A quantum dot of 24 unit cubes in three layers

Layer 1:
· · · · · ·
A · · · · ·
B C D · · ·
E · · · · ·

Layer 2:
· · · F · ·
· G H I J ·
K L M N O P
Q R S · · ·

Layer 3:
· · · · · ·
· · T · U ·
· · V W X ·
· · · · · ·

Layers are stacked along z, with x to the right and y up the page. Bound the lowest eigenvalue λ of the continuum −∇² in the union of A to X, with ψ = 0 on its surface. Then bound the probabilities of some well-occupied cubes.

Bounds, including those on probabilities, are rounded outwards (lower ones down, upper ones up). Gaps and the probabilities' ranges come from the printed bounds.

Enlarging the dot lowers λ, so the enclosing 6×4×3 box gives λ ≥ π²(1/36 + 1/16 + 1/9) ≥ 1.987. The ball of the same volume 24, with a radius just under 1.7895, lies lower too (Faber–Krahn), so λ ≥ π²/1.7895² ≥ 3.082. Along a wall-to-wall chord of length ℓ, the kinetic energy is at least π²/ℓ² per unit probability. Summed over the axis-parallel chords through a point, 1/ℓ² is 1/36 + 1/9 + 1/9 = 1/4 in M; 1/36 + 1/9 + 1/4 = 7/18 in L and N; 1/16 + 1/9 + 1/4 = 61/144 in H; 1/9 + 1/9 + 1/4 = 17/36 in B and V; 1/36 + 1/4 + 1/4 = 19/36 in K and O; 1/16 + 1/4 + 1/4 = 9/16 in J; and no less in A, C, D, E, F, G, I, P, Q, R, S, T, U, W and X. So λ ≥ π²/4 ≥ 2.467.

A plane section, which costs at least its own lowest level (certified separately), can replace two of the chords. Each cube then pays for its section and for the chord normal to it.

normal | sections and their lower bounds | a cheapest cube | λ ≥
x | DHMSTV 4.31; ABEKQ 4.69; JOUX 4.93; CGLR 8.10; FINW 9.35; P 19.73 | M: 4.31 + π²/36 | 4.58
y | BCDKLMNOPVWX 2.95; GHIJTU 7.99; EQRS 9.35; A, F 19.73 | B: 2.95 + π²/9 | 4.04
z | FGHIJKLMNOPQRS 2.17; ABCDE 8.00; TUVWX 8.98 | M: 2.17 + π²/9 | 3.26

The inscribed 4×2×1 box GHIJLMNO gives λ ≤ 21π²/16 ≤ 12.96. A better trial state mixes the normalized ground states of four boxes, each extended by zero: u₁ on GHIJLMNO (4×2×1, level 12.96), u₂ on BCDKLM (3×1×2, level 13.44), u₃ on MNOVWX (3×1×2, level 13.44) and u₄ on HMTV (1×2×2, level 14.81). Where they overlap, (∫uᵢuⱼ, ∫∇uᵢ·∇uⱼ) is (0.159, 0.742) for u₁u₂; (0.321, 1.79) for u₁u₃; (0.347, 1.94) for u₁u₄; (0.0346, 0.103) for u₂u₃; (0.0684, 0.0751) for u₂u₄; (0.214, 1.30) for u₃u₄. These are rounded to the safe side, and ψ = 10u₁ + 5u₂ + 7u₃ + 6u₄ has ∫ψ² ≥ 336.982 and ∫|∇ψ|² ≤ 3502.236, so λ ≤ 10.40.

Hersch's method gives each shared face its own number p, and adds p∫ψ² over that face to the energy on one side and −p∫ψ² on the other, which changes nothing in total. Each cube then separates into intervals with these Robin coefficients at their ends (∞ at walls), and λ is at least the lowest cube's level. The table gives each interval's two coefficients and its ground state, with rounded constants and coordinates measured within the cube, and adds up the exact levels, each rounded down.

cube | x ends: ground state | y | z | level ≥
A | (∞, ∞): sin(πx) | (−3.5, ∞): sinh(3.49(1−y)) | (∞, ∞): sin(πz) | 9.86 − 12.21 + 9.86 = 7.51
B | (∞, −0.1): sin(1.50x) | (1.5, 3.5): sin(1.79(1−y) + 0.47) | (∞, −0.4): sin(1.26z) | 2.26 + 3.21 + 1.59 = 7.06
C | (0.1, −0.3): cosh(0.496x + 0.20) | (∞, ∞): sin(πy) | (∞, −1.7): sinh(1.55z) | −0.25 + 9.86 − 2.42 = 7.19
D | (0.3, ∞): sin(1.74(1−x)) | (∞, ∞): sin(πy) | (∞, −2.4): sinh(2.36z) | 3.03 + 9.86 − 5.56 = 7.33
E | (∞, ∞): sin(πx) | (∞, −1.5): sinh(1.29y) | (∞, −1.3): sinh(0.978z) | 9.86 − 1.66 − 0.96 = 7.24
F | (∞, ∞): sin(πx) | (−3.5, ∞): sinh(3.49(1−y)) | (∞, ∞): sin(πz) | 9.86 − 12.21 + 9.86 = 7.51
G | (∞, −1.1): sinh(0.553x) | (−1.7, ∞): sinh(1.55(1−y)) | (∞, ∞): sin(πz) | −0.31 − 2.42 + 9.86 = 7.13
H | (1.1, 1.1): cos(1.36x − 0.68) | (−0.9, ∞): sin(0.542(1−y)) | (∞, 1.7): sin(2.22z) | 1.84 + 0.29 + 4.94 = 7.07
I | (−1.1, 0.5): cosh(1.19(1−x) + 0.45) | (−1.3, 3.5): sinh(1.19(1−y) + 0.35) | (∞, ∞): sin(πz) | −1.41 − 1.41 + 9.86 = 7.04
J | (−0.5, ∞): sin(1.17(1−x)) | (−0.6, ∞): sin(1.05(1−y)) | (∞, 1.4): sin(2.15z) | 1.35 + 1.10 + 4.61 = 7.06
K | (∞, −1.1): sinh(0.553x) | (1, ∞): sin(2.03(1−y)) | (0.4, ∞): sin(1.79(1−z)) | −0.31 + 4.11 + 3.20 = 7.00
L | (1.1, −0.8): sinh(0.727x + 0.79) | (1.6, 1.7): cos(1.60y − 0.79) | (1.7, ∞): sin(2.22(1−z)) | −0.53 + 2.56 + 4.94 = 6.97
M | (0.8, 1.3): cos(1.32x − 0.54) | (2.5, 0.9): sin(1.54y + 0.55) | (2.4, 1.5): cos(1.69z − 0.96) | 1.74 + 2.38 + 2.84 = 6.96
N | (−1.3, 0.9): cosh(1.34(1−x) + 0.82) | (∞, 1.3): sin(2.12y) | (∞, 1.2): sin(2.09z) | −1.79 + 4.49 + 4.37 = 7.07
O | (−0.9, 3.5): sinh(0.545(1−x) + 0.16) | (∞, 0.6): sin(1.88y) | (∞, 0.8): sin(1.96z) | −0.30 + 3.53 + 3.83 = 7.06
P | (−3.5, ∞): sinh(3.49(1−x)) | (∞, ∞): sin(πy) | (∞, ∞): sin(πz) | −12.21 + 9.86 + 9.86 = 7.51
Q | (∞, 0): sin(πx/2) | (∞, −1): y | (1.3, ∞): sin(2.12(1−z)) | 2.46 + 4.49 = 6.95
R | (0, −0.6): cosh(0.861x) | (∞, −1.6): sinh(1.43y) | (∞, ∞): sin(πz) | −0.75 − 2.04 + 9.86 = 7.07
S | (0.6, ∞): sin(1.88(1−x)) | (∞, −2.5): sinh(2.46y) | (∞, ∞): sin(πz) | 3.53 − 6.08 + 9.86 = 7.31
T | (∞, ∞): sin(πx) | (−1.1, ∞): sinh(0.553(1−y)) | (−1.7, ∞): sinh(1.55(1−z)) | 9.86 − 0.31 − 2.42 = 7.13
U | (∞, ∞): sin(πx) | (−1.4, ∞): sinh(1.14(1−y)) | (−1.4, ∞): sinh(1.14(1−z)) | 9.86 − 1.31 − 1.31 = 7.24
V | (∞, 1.4): sin(2.15x) | (∞, 1.1): sin(2.06y) | (−1.5, ∞): sinh(1.29(1−z)) | 4.61 + 4.24 − 1.66 = 7.19
W | (−1.4, 0.3): cosh(1.50(1−x) + 0.20) | (∞, ∞): sin(πy) | (−1.2, ∞): sinh(0.790(1−z)) | −2.25 + 9.86 − 0.63 = 6.98
X | (−0.3, ∞): sin(1.35(1−x)) | (∞, 1.4): sin(2.15y) | (−0.8, ∞): sin(0.759(1−z)) | 1.82 + 4.61 + 0.57 = 7.00

Hence λ ≥ 6.95, set by Q, which beats the planes' 4.58. Subdividing tightens this. Each row below uses the optimal p on its grid for the lower bound, and Rayleigh–Ritz with piecewise triquadratic functions for the upper one. Graded parts grow as 1:3:5 from both ends.

parts per side | numbers p | functions | lower | upper | gap/upper | time
1 | 35 | 71 | 7.05 | 8.46 | 17% | 9 ms
2 equal | 428 | 999 | 7.34 | 8.26 | 11% | 50 ms
4 equal | 4016 | 10031 | 7.70 | 8.16 | 5.6% | 0.7 s
4 graded | 4016 | 10031 | 7.82 | 8.13 | 3.8% | 0.7 s
6 graded | 14220 | 36311 | 7.95 | 8.11 | 2.0% | 9.4 s

Add a potential ±v where the ground state has probability P. As a trial state it gives λ(±v) ≤ λ ± vP, so with λ ≤ 8.11, Hersch's lower bounds on λ(+v) and λ(−v) confine P.

place | v | λ(+v) ≥ | λ(−v) ≥ | proved range of P | best trial state
M | 2 | 8.43 | 7.01 | 16.0% to 55.0% | 36.0%
L | 5 | 8.22 | 6.41 | 2.2% to 34.0% | 14.4%
H | 5 | 8.20 | 6.90 | 1.8% to 24.2% | 11.2%